Exactly solvable pieces for the mixed-spin (3/2, 1/2) Heisenberg model on the doubly decorated CdSO₄ net, J = (1/2, 1/3, 1, 1/4)

Spins 3/2 (A sites) and 1/2 (B and C sites) sit on the infinite CdSO₄ net with two extra sites in a row on every bond. Its 3D cell has ten sites (A1, A2, B1 to B4, C1 to C4), and B2(1,0,0) is B2 shifted by (1,0,0) cells. Each cell's twelve bonds form four symmetry classes:
class 1, J₁ = 1/2: A1–B1, A1–B2, A2–B3, A2–B4 (making three-site paths)
class 2, J₂ = 1/3: B1–B2(1,0,0), B3–B4(0,1,0) (making dimers)
class 3, J₃ = 1: A1–C1, A1–C2, A2–C3, A2–C4 (making three-site paths)
class 4, J₄ = 1/4: C1–C4(0,0,1), C2–C3 (making dimers)
H = Σ J Sᵢ·Sⱼ counts each bond once, with ħ = 1. Bound the ground-state energy per site, e.

Decimal bounds are rounded outwards (lower ones down, upper ones up). Gaps and percentages come from the printed numbers.

Let cₖ be the mean of ⟨S·S⟩ over class k. The classes have 2/5, 1/5, 2/5 and 1/5 bonds per site, so e = (1/5)c₁ + (1/15)c₂ + (2/5)c₃ + (1/20)c₄. An operator inequality on a small piece, averaged over its symmetry copies, constrains c₁, c₂, c₃ and c₄ in any state. Minimizing e under such constraints gives a lower bound. A piece's sites are numbered as listed, and a sum of spins shares its letter with its quantum number.

Single bonds allow −5/4 ≤ c₁, c₃ ≤ 3/4 for spins 1/2 and 3/2 and −3/4 ≤ c₂, c₄ ≤ 1/4 for spins 1/2 and 1/2, so e ≥ −67/80, with the optimum c = (−5/4, −3/4, −5/4, −3/4).

Stars.
(a) On the two-arm star {B1, B2(1,0,0), A1}, K = S₂+S₃ and T = S₁+K give S₁·K = (1/2)T(T+1) − (1/2)K(K+1) − 3/8, with minimum −3/2 at (K, T) = (2, 3/2) (next −1 at (1, 1/2), then 1/2 at (1, 3/2)). Its bonds 1–3 (class 1) and 1–2 (class 2) give c₁ + c₂ ≥ −3/2, which the last optimum's −2 violates.
(b) The two-arm star {C1, C4(0,0,1), A1} has the levels of (a). Its bonds 1–3 (class 3) and 1–2 (class 4) give c₃ + c₄ ≥ −3/2, which the last optimum's −2 violates.
(c) On the four-arm star {A1, B1, B2, C1, C2}, K = S₂+S₃+S₄+S₅ and T = S₁+K give S₁·K = (1/2)T(T+1) − (1/2)K(K+1) − 15/8, with minimum −9/2 at (K, T) = (2, 1/2) (next −3 at (2, 3/2), then −5/2 at (1, 1/2)). Its bonds 1–2, 1–3 (class 1) and 1–4, 1–5 (class 3) give 2c₁ + 2c₃ ≥ −9/2, which the last optimum's −5 violates.
By c₃ ≥ −5/4, (a), (b) and (c), e = (13/60)c₃ + (1/15)(c₁ + c₂) + (1/20)(c₃ + c₄) + (1/15)(2c₁ + 2c₃) ≥ −13/48 − 1/10 − 3/40 − 3/10 = −179/240, now at c = (−1, −1/2, −5/4, −1/4).

Trial states give upper bounds.
Put A2, B1, B2, C1 and C2 down and A1, B3, B4, C3 and C4 up, reversing with each step along the first or second axis. Then 4 of 4, 2 of 2, 4 of 4 and 2 of 2 bonds are antiparallel, so c = (−3/4, −1/4, −3/4, −1/4) and e ≤ −23/48 < −0.4791.
On each antiparallel bond of class 1, 2 or 3, with i up and j down, now apply exp(−2iθ SˣᵢSʸⱼ), and write s = sin θ, u = cos θ. These gates commute, and a partner of spin S shortens a site's mean spin by u^(2S). Summing 2S over a site's partners gives m = 4 (A1, A2, B1, B2, B3, B4) and 3 (C1, C2, C3, C4). With g = uᵐ⁻¹, a gated bond's ⟨S·S⟩ is multiplied by gᵢgⱼ + s(gᵢ + gⱼ), and any other's by u^(2S) for each partner that its ends don't share:
  c₁ = −(3/4)u⁶ − (3/2)su³
  c₂ = −(1/4)u⁶ − (1/2)su³
  c₃ = −(3/4)u⁵ − (3/4)su² − (3/4)su³
  c₄ = −(1/4)u⁶
At s = 0.29, c ≈ (−0.9575, −0.3192, −0.9920, −0.1921) and e ≤ −0.6191.
Or isolate the two-arm stars {A1, C1, C2} and {A2, C3, C4} and the bonds {B1, B2(1,0,0)} and {B3, B4(0,1,0)}, repeated in every cell. Rotation-averaged ground states make all other bonds vanish. On {A1, C1, C2}, K = S₂+S₃ and T = S₁+K give S₁·K = (1/2)T(T+1) − (1/2)K(K+1) − 15/8, with minimum −5/2 at (K, T) = (1, 1/2). So e ≤ (−2 × 5/2 − 2 × 1/4)/10 = −11/20 = −0.55.

Each row keeps the pieces above it, except in the last column. Gaps run from the exact fractions above to the −0.6191 of the gated state, relative to its magnitude.
pieces added | inequalities kept for these pieces (the strongest for each left side) | e ≥ | gap | e ≥ from these and single bonds
single bonds | 8 | −0.8375 | 35% | −0.8375
stars | 7 | −0.7459 | 20% | −0.7459
Of the inequalities kept in all rows together, four aren't printed above, as no bound in the table needs them.

So −0.7459 ≤ e ≤ −0.6191. The gated state leaves slack 0.2580 in c₃ ≥ −5/4, 0.2233 in (a), 0.3159 in (b) and 0.6010 in (c). Multiplied by 13/60, 1/15, 1/20 and 1/15, that is 44%, 12%, 12% and 32% of the gap of 0.1268. With e ≤ −0.6191, the inequalities above force c₁ ≤ −0.283; c₃ ≤ −0.792; c₄ ≥ −0.708. Separable pairs have c₃ ≥ −3/4, so there are entangled bonds in class 3.

Varying J₄ alone needs no new inequality. The bound is then a broken line:
J₄ | optimal c | e ≥
0 to 4/3 | (−1, −1/2, −5/4, −1/4) | −11/15 − (1/20)J₄
4/3 to 2 | (−5/4, −1/4, −1, −1/2) | −2/3 − (1/10)J₄